Raising a lower bound a few operators at a time: one C–N σ bond and two lone pairs of dimethylformamide with its N–C4 bond stretched to 1.90 Å

Dimethylformamide (C₃H₇NO, SMILES CN(C)C=O, with its heavy atoms numbered from the left), with its N–C4 bond stretched from 1.34 to 1.90 Å. Its heavy atoms lie in the xy plane. We keep 6 electrons in 4 delocalized RHF/6-31G* orbitals, named by their main parts, and freeze the other 34. Filled in the mean field: 1 = σ(N–C4) + p(O), 2 = σ(N–C4) − p(O), 3 = pz(N). Empty: 4 = σ*(N–C4).

Let a_p and b_p remove an up and a down electron from orbital p, and E_pq = a_p†a_q + b_p†b_q. Then H = Σ h_pq E_pq + ½ Σ (pq|rs) (E_pq E_rs − δ_qr E_ps) is defined by these rounded integrals, with h_pq = h_qp and (pq|rs) = (qp|rs) = (rs|pq). Any others are set to zero. That can drop small repulsion integrals, apart from their mean field, which we add to h. With that and the rounding, this H is only a model of the active space. Energies are in millihartree.
h11 = −2624, h22 = −2311, h33 = −2351, h44 = −2169, h12 = −210, h14 = −122, h24 = −169
(11|11) = 489, (11|22) = 431, (11|33) = 389, (11|44) = 504, (22|22) = 529, (22|33) = 306, (22|44) = 408, (33|33) = 615, (33|44) = 432, (44|44) = 563
(12|12) = 165, (13|13) = 29, (14|14) = 124, (23|23) = 18, (24|24) = 90, (34|34) = 19
(11|12) = 44, (11|14) = −13, (11|24) = 16, (22|12) = −93, (22|14) = 36, (22|24) = −58, (33|12) = 140, (33|14) = 93, (33|24) = 116, (44|12) = 77, (44|14) = −26, (44|24) = 40
(12|14) = 22, (12|24) = 105, (13|23) = 22, (13|34) = 18, (14|24) = 49, (23|34) = 16

E₀ is the lowest energy of this finite-basis H for N↑ = 3 up and N↓ = 3 down electrons. Write u_p = a_p†a_p and d_p = b_p†b_p for the occupations. ⟨H⟩ is linear in the moments, the expectation values of normal-ordered products, which make up the reduced density matrices (RDMs). As H is real, we can take the state to be real, so that a product and its adjoint have the same moment. We also average every state over exchanging up and down, so that ⟨d1⟩ = ⟨u1⟩ and so on. Minimizing ⟨H⟩ over all values of the moments that meet a chosen set of necessary conditions is a semidefinite program, and gives a lower bound (the variational 2-RDM method, or bootstrap).

The N-representability conditions that we impose are:
- Sum rules: ⟨(N↑ − 3)X⟩ = ⟨(N↓ − 3)X⟩ = 0, where X is 1, a_p†a_q or b_p†b_q.
- Products of occupations have the moments of some probability distribution over determinants. Any other moment has the box bounds ±0.5.
- The square O†O has ⟨O†O⟩ ≥ 0 for every real combination O of the operators in a chosen basis, so that their moment matrix ⟨A†B⟩ is positive semidefinite. It has a block for each way of changing N↑ and N↓, up to exchanging them: a†a (with b†b and 1), a†b, aa, ba, a†a†, a†b†, a and a†. Complete blocks give the P (pair), Q (hole pair) and G (particle–hole) conditions. With only two holes, Q alone would already be exact.

This H is small enough to diagonalize, so we do that first. To make a trial state, we take the main kets of the exact lowest state, and optimize and round their amplitudes. This trial state, which we don't normalize, gives an upper bound. In its kets, pq creates the singlet pair a_p†b_q† + a_q†b_p†, and pp creates a_p†b_p†.
ψ = 100|11 22 33⟩ − 9|22 33 44⟩ − 8|11 33 44⟩ + 5|12 33 44⟩ − |14 22 33⟩
Its energy is U ≈ −8882.998, and its correlation energy, counted from its first ket, is 24. The orbitals hold 1.98, 1.98, 2.00 and 0.04 electrons. By the gap we mean U minus the lower bound, and by a gain or loss a rise or fall of the lower bound. We also solve with complete blocks beforehand, and use that bound and E₀ to judge our progress and decide when to stop.

We start with an empty basis. The bound is then −12621.

At each step we look for single operators or small groups that would rule out the current minimizer, and shortlist them, mainly by cheap estimates that use ψ. We try each candidate by solving again, and keep the one that raises the bound most per operator. Those that we show or work through are picked afterwards: the winner, and a sample that favours large gains and violations. Choices are made before rounding, and ties or very near ties are broken arbitrarily. Gains, losses and computed bounds follow from the rounded gaps, so a very small gain or loss shows as zero. Moments, matrix entries, weights and other diagnostics are each rounded from unrounded values, so they can disagree in the last digits, or show as zero when small. Numbers are computed in floating point unless they are called proved. Proved bounds are rounded outwards, and the windows between them come from the printed numbers, as do percentages. By the minimizer we mean the optimal moments, taken near their analytic centre if they aren't unique.

In tables, O combines the new operators, and perhaps some already in the basis, so that its square has a negative average at the minimizer.

Steps 1 to 6, showing only what we keep:
step | gap | add | O | ⟨O†O⟩ | in ψ | gain
1 | 3738 | a2†a1, b2†b1, b2†b4 | a2†a1 + b2†b1 + b2†b4 | −3.0 | 0.03 | 652
2 | 3086 | u3 | a2†a1 + b2†b1 + 0.7 u3 | −0.91 | 0.49 | 419
3 | 2667 | u2 | b2†b1 − 0.8 u2 + 0.7 u3 | −1.0 | 0.02 | 449
4 | 2218 | a1†a2 | a1†a2 + 0.7 b2†b1 + 0.7 b2†b4 | −1.4 | 0.03 | 463
5 | 1755 | a1†a4 | a1†a2 + a1†a4 | −1.0 | 0.02 | 340
6 | 1415 | b1†b4 | a1†a2 + b1†b4 | −1.0 | 0.02 | 287

The dual solution is a certificate: it writes ⟨H⟩ as the bound plus nonnegative terms, such as weighted squares. A term's slack is its value in ψ, so the slacks add up to the gap and show where the bound, or ψ, falls short. In a tight certificate, an operator's square can therefore have a large weight only if the operator nearly annihilates ψ. A certificate's split into squares isn't unique, so squares that we quote in different places can come from different splits.

Step 7. The gap is 1128. We try 23 candidates, and show 12.
(a) The minimizer has ⟨d3a1†a4⟩ = −0.26 (−0.01 in ψ; coefficient 372 in ⟨H⟩, counting every term with this moment), ⟨a1†a4⟩ = 0.19 (−0.01 in ψ; coefficient −488 in ⟨H⟩), ⟨u1u4⟩ = 0.27 (0.01 in ψ), ⟨u3⟩ = 1 and ⟨u4⟩ = 0.34. For O = b1†b4 + 0.8 u3 − 0.8,
⟨O†O⟩ = [⟨u4⟩ − ⟨u1u4⟩] + 0.64⟨u3⟩ + 0.64 + 1.6⟨d3a1†a4⟩ − 1.6⟨a1†a4⟩ − 1.28⟨u3⟩ = 0.07 + 0.64 + 0.64 − 0.42 − 0.30 − 1.28 = −0.65, against 0.010 in ψ.
Adding the constant gains 249.
(b) The minimizer has ⟨d4a1†a4⟩ = 0.5 (0.00 in ψ; coefficient −104 in ⟨H⟩), ⟨d4a2†a4⟩ = −0.5 (0.00 in ψ; coefficient 160 in ⟨H⟩), ⟨u2u4⟩ = 0.07 and ⟨u4a1†a2⟩ = −0.11. For O = u4 − b1†b4 + 0.8 b2†b4,
⟨O†O⟩ = ⟨u4⟩ + [⟨u4⟩ − ⟨u1u4⟩] + 0.64[⟨u4⟩ − ⟨u2u4⟩] − 2⟨d4a1†a4⟩ + 1.6⟨d4a2†a4⟩ + 1.6⟨u4a1†a2⟩ = 0.34 + 0.07 + 0.17 − 1.00 − 0.80 − 0.18 = −1.40, against 0.02 in ψ.
Adding u4 would constrain ⟨d4a1†a4⟩, ⟨d4a1†a2⟩ and ⟨d4a2†a4⟩, whose box-bound terms have slack 114 + 65 + 30 = 209. It gains 219.
(c) The minimizer has ⟨u1d4⟩ = 0.34 (0.01 in ψ) and ⟨u4d4⟩ = 0. For O = a1†b4 + 0.7 a4†b4,
⟨O†O⟩ = [⟨u4⟩ − ⟨u1d4⟩] + 0.49[⟨u4⟩ − ⟨u4d4⟩] − 1.4⟨d4a1†a4⟩ = 0.00 + 0.17 − 0.70 = −0.53, against 0.009 in ψ.
Adding a1†b4 and a4†b4 would constrain ⟨d4a1†a4⟩, whose box-bound term has slack 114. They gain 89.
Gains from other candidates: u1 → 155; a2†a4 → 118; a4†a1 → 146; d1 → 241; b1†b2 → 28; d2 → 235; d3 → 232; d4 → 192; a1†b1† and a1†b4† → 69.
We keep the constant.

Step 8. The gap is 879. We try 23 candidates, and show 10.
Terms with most slack, taking at most one from each block: 248(0.5 + ⟨a1†b1†b4a4⟩) has 102; 180(0.5 + ⟨a2†b4†b2a4⟩) has 90; 196(0.5 + ⟨a1†b2†b4a4⟩) has 88.
The off-diagonal moments that lower the minimizer's energy most, relative to ψ, are ⟨d4a1†a2⟩ = −0.5 (−0.01 in ψ; coefficient 308 in ⟨H⟩), ⟨a1†b1†b4a4⟩ = −0.5 (−0.09 in ψ; coefficient 248 in ⟨H⟩), ⟨a2†b4†b2a4⟩ = −0.5 (0.00 in ψ; coefficient 180 in ⟨H⟩) and ⟨a1†b2†b4a4⟩ = −0.5 (−0.05 in ψ; coefficient 196 in ⟨H⟩).
The minimizer has ⟨a1†b4†b3a3⟩ = −0.5 (0.00 in ψ; coefficient 72 in ⟨H⟩) and ⟨a2†b4†b3a3⟩ = −0.5 (0.00 in ψ; coefficient 64 in ⟨H⟩). For A = a3†b3†, B = a4†b1† and C = a4†b2†,
⟨A†A⟩ = 1 − 2⟨u3⟩ + ⟨u3d3⟩ = 0
⟨A†B⟩ = ⟨a1†b4†b3a3⟩ = −0.5, ⟨B†B⟩ = 1 − ⟨u1⟩ − ⟨u4⟩ + ⟨u1d4⟩ = 0.00
⟨A†C⟩ = ⟨a2†b4†b3a3⟩ = −0.5, ⟨B†C⟩ = −⟨a1†a2⟩ + ⟨d4a1†a2⟩ = −0.51, ⟨C†C⟩ = 1 − ⟨u2⟩ − ⟨u4⟩ + ⟨u2d4⟩ = 0.16
So O = A + B + 0.9C has ⟨O†O⟩ = −2.7, against less than 0.01 in ψ.
Adding a3†b3†, a4†b1† and a4†b2† would constrain ⟨d4a1†a2⟩, ⟨a1†b4†b3a3⟩ and ⟨a2†b4†b3a3⟩, whose box-bound terms have slack 65 + 36 + 32 = 133. They gain 130.
Other candidates:
add | O | ⟨O†O⟩ | in ψ | gain
u1 | b1†b4 + 0.8 u1 − 0.6 | −0.73 | 0.049 | 99
a2†a4 | a2†a4 + b2†b4 | −0.67 | 0.017 | 95
a4†a1 | b1†b4 + 0.5 a4†a1 | −0.29 | 0.17 | 159
a4†a2 | b1†b4 + 0.5 a4†a2 | −0.29 | 0.21 | 157
u4 | b1†b4 − 0.8 u4 | −0.69 | 0.021 | 99
d2 | a1†a2 − 0.6 d2 + 0.4 | −0.12 | 0.050 | 5
d4 | d4 + 0.8 a1†a2 − 0.8 a1†a4 | −1.4 | 0.02 | 90
b4a2, b2a4, b4a4 | b4a4 + 0.9 b4a2 + 0.9 b2a4 | −2.3 | 0.04 | 67
a1†b4†, a2†b4†, a3†b3† | a1†b4† + a3†b3† + 0.9 a2†b4† | −2.7 | <0.01 | 130
We keep a4†a1, which moves an electron from σ(N–C4) + p(O) to σ*(N–C4).

Step 9. The gap is 720. We try 22 candidates, and show 8.
The minimizer has ⟨a2†b4†b2a4⟩ = −0.5 (0.00 in ψ; coefficient 180 in ⟨H⟩), ⟨u2⟩ = 0.69, ⟨u4⟩ = 0.33, ⟨u2u4⟩ = 0.02, ⟨a2†a4⟩ = −0.27 and ⟨d2a2†a4⟩ = −0.22. For O = a2†a4 + b2†b4 + 0.5 u2,
⟨O†O⟩ = 2[⟨u4⟩ − ⟨u2u4⟩] + 0.25⟨u2⟩ + 2⟨a2†b4†b2a4⟩ + ⟨a2†a4⟩ + ⟨d2a2†a4⟩ = 0.62 + 0.17 − 1.00 − 0.27 − 0.22 = −0.70, against 0.27 in ψ.
Adding a2†a4 would constrain ⟨a2†b4†b2a4⟩, whose box-bound term has slack 90. It gains 110.
Other candidates:
add | O | ⟨O†O⟩ | in ψ | gain
a4†a2 | b1†b4 + 0.7 a4†a2 + 0.6 b2†b4 | −0.46 | 0.37 | 109
u4 | b1†b4 − 0.7 u4 | −0.53 | 0.019 | 95
b4†b2 | a1†a4 + 0.4 b4†b2 | −0.17 | 0.13 | 32
d4 | d4 + 0.9 a1†a2 − 0.9 a1†a4 | −1.5 | 0.02 | 94
a1†b4, a2†b4, a4†b4 | a1†b4 − a2†b4 + 0.8 a4†b4 | −2.4 | <0.01 | 134
b4a2, b2a4, b4a4 | b4a4 + 0.8 b4a2 + 0.8 b2a4 | −1.8 | 0.03 | 56
a4†b1†, a4†b2† | a4†b1† + 0.7 a4†b2† | −0.54 | <0.001 | 55
We keep a2†a4, which moves an electron from σ*(N–C4) to σ(N–C4) − p(O). The operator a2†a4 − 0.9 a1†a4 puts an electron into the combination of orbitals φ2 − 0.9φ1 (where φ_p is orbital p), which already holds 1.00 up electrons. So its square averages to only 0.0022 in ψ, against 0.0087 for a2†a4 alone. The new certificate has a2†a4 in the square of u3 + 0.78 b2†b1 + 0.68 b2†b4 + 0.43 a2†a4 − 0.3 a1†a4 + …, with weight 307, and its cross terms with a2†a4 supply all of the coefficient 180 of ⟨a2†b4†b2a4⟩ in ⟨H⟩.

Step 10. The gap is 610. We try 22 candidates, and show 10.
Terms with most slack: 180(0.5 + ⟨a2†b2†b4a4⟩) has 76; 132(0.5 + ⟨d4a1†a2⟩) has 65.
(a) The minimizer has ⟨d4a1†a4⟩ = 0.5 (0.00 in ψ; coefficient −104 in ⟨H⟩), ⟨d4a1†a2⟩ = −0.5 (−0.01 in ψ; coefficient 308 in ⟨H⟩), ⟨u2⟩ = 0.85, ⟨u4⟩ = 0.16, ⟨u1u2⟩ = 0.84, ⟨u1u4⟩ = 0.15, ⟨a2†a4⟩ = −0.10 and ⟨u1a2†a4⟩ = −0.10. For O = d4 + 0.8 a1†a2 − 0.8 a1†a4,
⟨O†O⟩ = ⟨u4⟩ + 0.64[⟨u2⟩ − ⟨u1u2⟩] + 0.64[⟨u4⟩ − ⟨u1u4⟩] + 1.6⟨d4a1†a2⟩ − 1.6⟨d4a1†a4⟩ − 1.28[⟨a2†a4⟩ − ⟨u1a2†a4⟩] = 0.16 + 0.01 + 0.01 − 0.80 − 0.80 + 0.00 = −1.42, against 0.02 in ψ.
Adding d4 would constrain ⟨d4a1†a2⟩, ⟨d4a2†a4⟩ and ⟨d4a1†a4⟩, whose box-bound terms have slack 65 + 48 + 26 = 139. It gains 136.
(b) The minimizer has ⟨d1a1†a4⟩ = −0.47 (−0.01 in ψ; coefficient −52 in ⟨H⟩), ⟨u1⟩ = 0.99 and ⟨a1†a4⟩ = 0.03. For O = b1†b4 + 0.8 u1 − 0.6,
⟨O†O⟩ = [⟨u4⟩ − ⟨u1u4⟩] + 0.64⟨u1⟩ + 0.36 + 1.6⟨d1a1†a4⟩ − 1.2⟨a1†a4⟩ − 0.96⟨u1⟩ = 0.01 + 0.63 + 0.36 − 0.75 − 0.04 − 0.95 = −0.74, against 0.049 in ψ.
Adding u1 gains 114.
(c) The minimizer has ⟨u1d4⟩ = 0.16 and ⟨u2d4⟩ = 0.16. For O = a1†b4 − a2†b4,
⟨O†O⟩ = [⟨u4⟩ − ⟨u1d4⟩] + [⟨u4⟩ − ⟨u2d4⟩] + 2⟨d4a1†a2⟩ = 0.00 + 0.00 − 1.00 = −1.00, against less than 0.01 in ψ.
Adding a1†b4 and a2†b4 would constrain ⟨d4a1†a2⟩, whose box-bound term has slack 65. They gain 66.
Gains from other candidates: u1, u4 and b4†b1 → 120; a4†a2 → 92; d1 → 111; b4†b2 → 70; b2a2, b4a2 and b4a4 → 98; a1†b1†, a1†b4† and a3†b3† → 90; a4†b1† and a4†b2† → 54.
We keep d4, which counts the down electrons in σ*(N–C4). The new certificate has d4 in the square of u3 + 0.91 b2†b1 − 0.77 u2 + 0.41 d4 + …, with weight 258.

Step 11. The gap is 474. We try 22 candidates, and show 9.
(a) The minimizer has ⟨a2†b2†b4a4⟩ = −0.5 (−0.08 in ψ; coefficient 180 in ⟨H⟩), ⟨a1†b2†b4a4⟩ = −0.33 (−0.05 in ψ; coefficient 196 in ⟨H⟩), ⟨u1u4⟩ = 0.20 (0.01 in ψ), ⟨u2⟩ = 0.81, ⟨u4⟩ = 0.21, ⟨u2u4⟩ = 0.02 and ⟨u4a1†a2⟩ = −0.01. For O = b1†b4 + 0.9 b2†b4 + 0.8 a4†a2,
⟨O†O⟩ = [⟨u4⟩ − ⟨u1u4⟩] + 0.81[⟨u4⟩ − ⟨u2u4⟩] + 0.64[⟨u2⟩ − ⟨u2u4⟩] − 1.8⟨u4a1†a2⟩ + 1.6⟨a1†b2†b4a4⟩ + 1.44⟨a2†b2†b4a4⟩ = 0.01 + 0.15 + 0.51 + 0.02 − 0.53 − 0.72 = −0.56, against 0.47 in ψ.
Adding a4†a2 would constrain ⟨a2†b2†b4a4⟩, whose box-bound term has slack 76. It gains 95.
(b) The minimizer has ⟨a1†b2†b4a4⟩ = −0.330 (−0.05 in ψ; coefficient 196 in ⟨H⟩), ⟨d4a2†a4⟩ = −0.152 (0.00 in ψ; coefficient 160 in ⟨H⟩), ⟨u1⟩ = 0.99, ⟨u4⟩ = 0.212, ⟨u2u4⟩ = 0.019 and ⟨a1†a4⟩ = 0.051. For O = b2†b4 + 0.6 u4 + 0.4 a4†a1,
⟨O†O⟩ = [⟨u4⟩ − ⟨u2u4⟩] + 0.36⟨u4⟩ + 0.16[⟨u1⟩ − ⟨u1u4⟩] + 1.2⟨d4a2†a4⟩ + 0.8⟨a1†b2†b4a4⟩ + 0.48⟨a1†a4⟩ = 0.193 + 0.076 + 0.126 − 0.182 − 0.264 + 0.024 = −0.027, against 0.13 in ψ.
Adding u4 gains 7.
(c) For O = a1†a4 + 0.4 b4†b2,
⟨O†O⟩ = [⟨u4⟩ − ⟨u1u4⟩] + 0.16[⟨u2⟩ − ⟨u2u4⟩] + 0.8⟨a1†b2†b4a4⟩ = 0.012 + 0.127 − 0.264 = −0.125, against 0.13 in ψ.
Adding b4†b2 would constrain ⟨a2†b2†b4a4⟩, whose box-bound term has slack 76. It gains 75.
Gains from other candidates: d2 → 14; b4†b1 → 2; a2†b1 and a3†b3 → 39; a1†b1†, a1†b2† and a3†b3† → 81; a1†b3† and a3†b2† → 44; a2†b2†, a3†b3† and a4†b4† → 97.
We keep a4†a2, which moves an electron from σ(N–C4) − p(O) to σ*(N–C4).

Step 12. The gap is 379. We try 22 candidates, and show 9.
Terms with most slack: 88(0.5 + ⟨a1†b3†b2a3⟩) has 44; 88(0.5 + ⟨a1†b2†b3a3⟩) has 44; 72(0.5 + ⟨a1†b4†b3a3⟩) has 36.
Off the diagonal, the energy is lowered most by ⟨a1†b3†b2a3⟩ = −0.5 (0.00 in ψ; coefficient 88 in ⟨H⟩), ⟨a1†b2†b3a3⟩ = −0.5 (0.00 in ψ; coefficient 88 in ⟨H⟩) and ⟨a1†b4†b3a3⟩ = −0.5 (0.00 in ψ; coefficient 72 in ⟨H⟩).
add | O | ⟨O†O⟩ | in ψ | gain
a1†a3, a3†a2, b3†b1, b3†b4 | a1†a3 + a3†a2 + b3†b1 + b3†b4 | −4.0 | 0.01 | 141
a3†a1, a3†a2, b3†b1, b3†b2 | a3†a1 + a3†a2 + b3†b1 + b3†b2 | −4.0 | 0 | 91
b1†b2 | a1†a2 + b1†b2 | −0.059 | 0.026 | 14
d2 | a1†a2 − 0.7 d2 − 0.5 d4 + 0.7 | −0.081 | 0.016 | 8
a1†b3, a2†b3, a3†b1, a3†b4 | a1†b3 − a3†b1 − a3†b4 + 0.9 a2†b3 | −3.7 | 0.03 | 139
a1†b2†, a3†b3† | a1†b2† + a3†b3† | −1.0 | <0.01 | 44
a1†b3†, a2†b3†, a3†b1†, a3†b2† | a1†b3† + a2†b3† + a3†b1† + a3†b2† | −4.0 | 0 | 91
a2†b1†, a3†b3† | a2†b1† + a3†b3† | −1.0 | <0.01 | 44
a2†b3†, a3†b1† | a2†b3† + a3†b1† | −1.0 | 0 | 44
We keep a1†a3, a3†a2, b3†b1 and b3†b4. Since a1†a3 puts an electron into the nearly full σ(N–C4) + p(O), it nearly annihilates ψ, and its square averages to only 0.010 there. The new certificate has a1†a3 in the square of b3†b4 + 0.81 b3†b1 + 0.65 a3†a2 + 0.56 a1†a3, with weight 65, and its cross terms with a1†a3 supply all of the coefficient 72 of ⟨a1†b4†b3a3⟩ in ⟨H⟩.

Step 13. The gap is 238.4. We try 23 candidates, and show 12.
Terms with most slack: 88(0.5 + ⟨a1†b2†b3a3⟩) has 44; 72(0.5 + ⟨a1†b3†b4a3⟩) has 36; 64(0.5 + ⟨a2†b4†b3a3⟩) has 32.
(a) The minimizer has ⟨a1†b2†b3a3⟩ = −0.5 (0.00 in ψ; coefficient 88 in ⟨H⟩), ⟨u1⟩ = 0.99, ⟨u3⟩ = 1.00, ⟨u1u3⟩ = 0.98 and ⟨u2u3⟩ = 0.92. For O = b3†b1 + 0.9 a2†a3,
⟨O†O⟩ = [⟨u1⟩ − ⟨u1u3⟩] + 0.81[⟨u3⟩ − ⟨u2u3⟩] + 1.8⟨a1†b2†b3a3⟩ = 0.01 + 0.06 − 0.90 = −0.83, against 0.007 in ψ.
Adding a2†a3 would constrain ⟨a1†b2†b3a3⟩ and ⟨a2†b4†b3a3⟩, whose box-bound terms have slack 44 + 32 = 76. It gains 74.4.
(b) The minimizer has ⟨u1d3⟩ = 0.98 and ⟨u2d3⟩ = 0.92. For O = a3†b1 − 0.9 a2†b3,
⟨O†O⟩ = [⟨u1⟩ − ⟨u1d3⟩] + 0.81[⟨u3⟩ − ⟨u2d3⟩] + 1.8⟨a1†b2†b3a3⟩ = 0.01 + 0.06 − 0.90 = −0.83, against 0.007 in ψ.
Adding a2†b3 and a3†b1 would constrain ⟨a1†b2†b3a3⟩, whose box-bound term has slack 44. They gain 42.7.
Gains from other candidates: a2†a3, a3†a1 and b2†b3 → 174.0; a3†a1 → 65.3; a3†a1, a3†a4 and b2†b3 → 176.4; a3†a4 → 55.0; u4 → 4.2; b1†b2 → 13.9; b1†b3 → 72.5; b2†b3 → 17.7; b3†b2 → 62.1; a2†b1† and a3†b3† → 44.0.
We keep a2†a3, which moves an electron from pz(N) to σ(N–C4) − p(O). Since a2†a3 puts an electron into the nearly full σ(N–C4) − p(O), it nearly annihilates ψ, and its square averages to only 0.0087 there. The new certificate has a2†a3 in the square of b3†b1 + 0.73 b3†b4 + 0.3 a2†a3 + 0.3 a3†a2 + …, with weight 146, and its cross terms with a2†a3 supply all of the coefficient 88 of ⟨a1†b2†b3a3⟩ in ⟨H⟩.

Step 14. The gap is 164.0. We try 23 candidates, and show 11.
Terms with most slack: 72(0.5 + ⟨a1†b3†b4a3⟩) has 36; 58(0.5 + ⟨a1†b3†b1a3⟩) has 29.
(a) The minimizer has ⟨a1†b3†b1a3⟩ = −0.5 (0.00 in ψ; coefficient 58 in ⟨H⟩), ⟨u1⟩ = 0.99 and ⟨u1u3⟩ = 0.98. For O = a3†a1 + b3†b1,
⟨O†O⟩ = 2[⟨u1⟩ − ⟨u1u3⟩] + 2⟨a1†b3†b1a3⟩ = 0.02 − 1.00 = −0.98, against 0 in ψ.
Adding a3†a1 would constrain ⟨a1†b3†b4a3⟩ and ⟨a1†b3†b1a3⟩, whose box-bound terms have slack 36 + 29 = 65. It gains 65.2.
(b) The minimizer has ⟨u3u4⟩ = 0.10 (0.02 in ψ) and ⟨d2a1†a2⟩ = 0.05 (0.00 in ψ; coefficient −372 in ⟨H⟩). For A = u2, B = u3, C = u4 and D = b2†b1,
⟨A†A⟩ = ⟨u2⟩ = 0.914
⟨A†B⟩ = ⟨u2u3⟩ = 0.910, ⟨B†B⟩ = ⟨u3⟩ = 0.997
⟨A†C⟩ = ⟨u2u4⟩ = 0.018, ⟨B†C⟩ = ⟨u3u4⟩ = 0.101, ⟨C†C⟩ = ⟨u4⟩ = 0.105
⟨A†D⟩ = ⟨d2a1†a2⟩ = 0.055, ⟨B†D⟩ = ⟨d3a1†a2⟩ = −0.018, ⟨C†D⟩ = ⟨d4a1†a2⟩ = 0.012, ⟨D†D⟩ = ⟨u1⟩ − ⟨u1u2⟩ = 0.086
So O = A − B + 0.8C − 0.8D has ⟨O†O⟩ = −0.052, against 0.017 in ψ.
Adding u4 gains 4.3.
Gains from other candidates: a3†a4 → 55.0; a4†a3 → 17.1; b1†b3 → 29.4; b2†b3 → 34.1; a1†b4 and a3†b3 → 35.8; a1†b3† and a3†b1† → 29.0; a1†b3†, a3†b1† and a3†b4† → 65.0; a1†b3† and a3†b4† → 36.0; a3†b1† and a4†b3† → 36.0.
We keep a3†a1, which moves an electron from σ(N–C4) + p(O) to pz(N).

Step 15. The gap is 98.8. We try 22 candidates, and show 11.
Terms with most slack: 38(0.5 + ⟨a3†b4†b3a4⟩) has 19; 38(0.5 + ⟨a3†b3†b4a4⟩) has 19; the square of b2†b4 + 0.94 b2†b1 + 0.7 u3 − 0.69 u2 + … with weight 278 has 18.
(a) The minimizer has ⟨a2†b2†b3a3⟩ = −0.5 (0.00 in ψ; coefficient 36 in ⟨H⟩), ⟨u2⟩ = 0.91, ⟨u3⟩ = 1.00 and ⟨u2u3⟩ = 0.91. For O = a3†a2 + 0.9 b2†b3,
⟨O†O⟩ = [⟨u2⟩ − ⟨u2u3⟩] + 0.81[⟨u3⟩ − ⟨u2u3⟩] + 1.8⟨a2†b2†b3a3⟩ = 0.00 + 0.07 − 0.90 = −0.83, against 0.007 in ψ.
Adding b2†b3 would constrain ⟨a2†b3†b2a3⟩ and ⟨a2†b2†b3a3⟩, whose box-bound terms have slack 18 + 18 = 36. It gains 34.4.
(b) The minimizer has ⟨u4⟩ = 0.104 (0.02 in ψ), ⟨d2a1†a2⟩ = 0.054 (0.00 in ψ; coefficient −372 in ⟨H⟩), ⟨u1⟩ = 0.985, ⟨u2⟩ = 0.915, ⟨u1u2⟩ = 0.900, ⟨u2u4⟩ = 0.019, ⟨a1†a2⟩ = −0.013 and ⟨d4a1†a2⟩ = 0.012. For O = u2 + 0.8 u4 − 0.7 b2†b1 − 1,
⟨O†O⟩ = ⟨u2⟩ + 0.64⟨u4⟩ + 0.49[⟨u1⟩ − ⟨u1u2⟩] + 1 + 1.6⟨u2u4⟩ − 1.4⟨d2a1†a2⟩ − 2⟨u2⟩ − 1.12⟨d4a1†a2⟩ − 1.6⟨u4⟩ + 1.4⟨a1†a2⟩ = 2.023 (diagonal) − 2.073 (cross terms) = −0.050, against 0.015 in ψ.
Adding u4 gains 4.1.
(c) The minimizer has ⟨a2†b3†b2a3⟩ = −0.5 (0.00 in ψ; coefficient 36 in ⟨H⟩). For O = a3†a2 + b3†b2,
⟨O†O⟩ = 2[⟨u2⟩ − ⟨u2u3⟩] + 2⟨a2†b3†b2a3⟩ = 0.01 − 1.00 = −0.99, against 0 in ψ.
Adding b3†b2 would constrain ⟨a2†b3†b2a3⟩ and ⟨a2†b2†b3a3⟩, whose box-bound terms have slack 18 + 18 = 36. It gains 36.6.
Gains from other candidates: u1 → 4.1; b1†b2 → 14.2; a2†b2 and a3†b3 → 17.3; a2†b2, a3†b3 and a4†b4 → 35.7; a3†b3 and a4†b4 → 18.1; b4a3 and b3a4 → 14.7; a2†b3† and a3†b2† → 17.9; a3†b4† and a4†b3† → 18.8.
We keep b3†b2, which moves an electron from σ(N–C4) − p(O) to pz(N). The new certificate has b3†b2 in the square of b3†b2 + 0.65 b3†b1 + 0.23 a1†a3 + 0.18 a3†a2 + …, with weight 97, and its cross terms with b3†b2 supply all of the coefficient 36 of ⟨a2†b3†b2a3⟩ in ⟨H⟩.

Steps 16 to 21, showing only what we keep:
step | gap | add | O | ⟨O†O⟩ | in ψ | gain
16 | 62.2 | a3†a4 | a3†a4 + b3†b4 | −1.0 | 0 | 18.9
17 | 43.3 | a4†a3 | b3†b4 + 0.4 a4†a3 | −0.25 | 0.16 | 17.4
18 | 25.93 | b1†b2 | b1†b2 + 0.8 a1†a2 − 0.4 u2 + 0.4 u3 | −0.092 | 0.014 | 13.55
19 | 12.38 | a1†b1†, a2†b2†, a4†b4† | a2†b2† + 0.8 a1†b1† + 0.3 a4†b4† | −0.079 | 0.021 | 6.22
20 | 6.16 | a1†b2† | a1†b2† − 0.5 a2†b2† | −0.0060 | 0.00010 | 1.68
21 | 4.48 | a3†b3† | a3†b3† + 0.8 a1†b1† + 0.2 a4†b4† | −0.023 | 0.016 | 1.69

With 28 operators added, the bound is −8885.784 and the gap is 2.786. We stop here to keep the program small.

If a square averages to −v at the minimizer, forcing it up to zero should raise the bound by about kv²/2, where k is its stiffness. A new operator often gains more than that, since it allows other squares too. One extra solve gives the stiffness of every square: 1/k = gᵀ(∇²Φ)⁻¹g, where g is the gradient of that average with respect to the independent moments, and Φ = −μ Σ log det is the interior-point solver's barrier, summed over the blocks and scalar inequalities, at the central path's point with μ = gap/200. These estimates can be a poor guide, so we leave them out at steps where box bounds account for much of the gap, and out of a step's table, or its set of worked examples, if that has an estimate far above the gap.

To judge what completing one block would gain, we can add up kv²/2 over the negative eigenvectors that it would have at the last minimizer:
block | lowest eigenvalue | Σ kv²/2 | gain
a†a | −0.0043 | 0.61 | 1.296
a†b | −0.0085 | 0.71 | 1.996
aa | 0.0050 | 0 | 0.000
ba | −0.0049 | 0.057 | 0.058
a†a† | −0.00036 | 0.031 | 0.022
a†b† | −0.014 | 1.8 | 2.533
Completing every block, which gives all of P, Q and G, would leave a gap of 0.253. Adding the T1 and T2 conditions as well, ⟨O†O + OO†⟩ ≥ 0 for every cubic O, would leave 0.253.

To see which of the first 18 choices still matter, we take each out of the final basis in turn:
operators | gain when added | loss if removed now
a2†a1, b2†b1, b2†b4 | 652 | 515
u3 | 419 | 418
u2 | 449 | 247.6
a1†a2 | 463 | 7.22
a1†a4 | 340 | 128.0
b1†b4 | 287 | 342
1 | 249 | 133.3
a4†a1 | 159 | 10.02
a2†a4 | 110 | 98.8
d4 | 136 | 74.5
a4†a2 | 95 | 10.36
a1†a3, a3†a2, b3†b1, b3†b4 | 141 | 140.6
a2†a3 | 74.4 | 3.54
a3†a1 | 65.2 | 29.0
b3†b2 | 36.6 | 18.05
a3†a4 | 18.9 | 18.99
a4†a3 | 17.4 | 0.035
b1†b2 | 13.55 | 1.35

The sum-of-squares certificate for the conditions that we chose, rounded to rational numbers and verified in exact arithmetic, proves E₀ ≥ −8885.785. These are some of its main squares:
weight | operator | slack
695 | b1†b4 + 0.3 u3 + 0.3 b2†b4 − 0.43 + … | 0.86
428 | a3†b3† + 0.14 a1†b2† + 0.11 a1†b1† + 0.05 a2†b2† + … | 0.13
411 | a1†b2† − 0.72 a2†b2† − 0.12 a1†b1† + … | 0.01
404 | b2†b4 + 0.46 a1†a2 − 0.44 u2 + 0.34 u3 + … | 1.13
214 | a1†b1† + 0.8 a2†b2† + 0.18 a4†b4† | 0.10
116 | u2 − 0.88 a1†a2 + 0.73 b2†b1 − 1.34 + … | 0.22
To see why u3 and the constant go together, note that u3|11 22 33⟩ = |11 22 33⟩. So this ket of ψ is annihilated by u3 − 1. Its square averages to 0 in ψ, against 1.0 for u3 alone.

With the trial state, we have proved −8885.785 ≤ E₀ ≤ −8882.998, a window of 2.787, or 12% of ψ's correlation energy. Our earlier diagonalization gave E₀ ≈ −8883.252, so the lower bound is off by 2.533 and the upper by 0.254.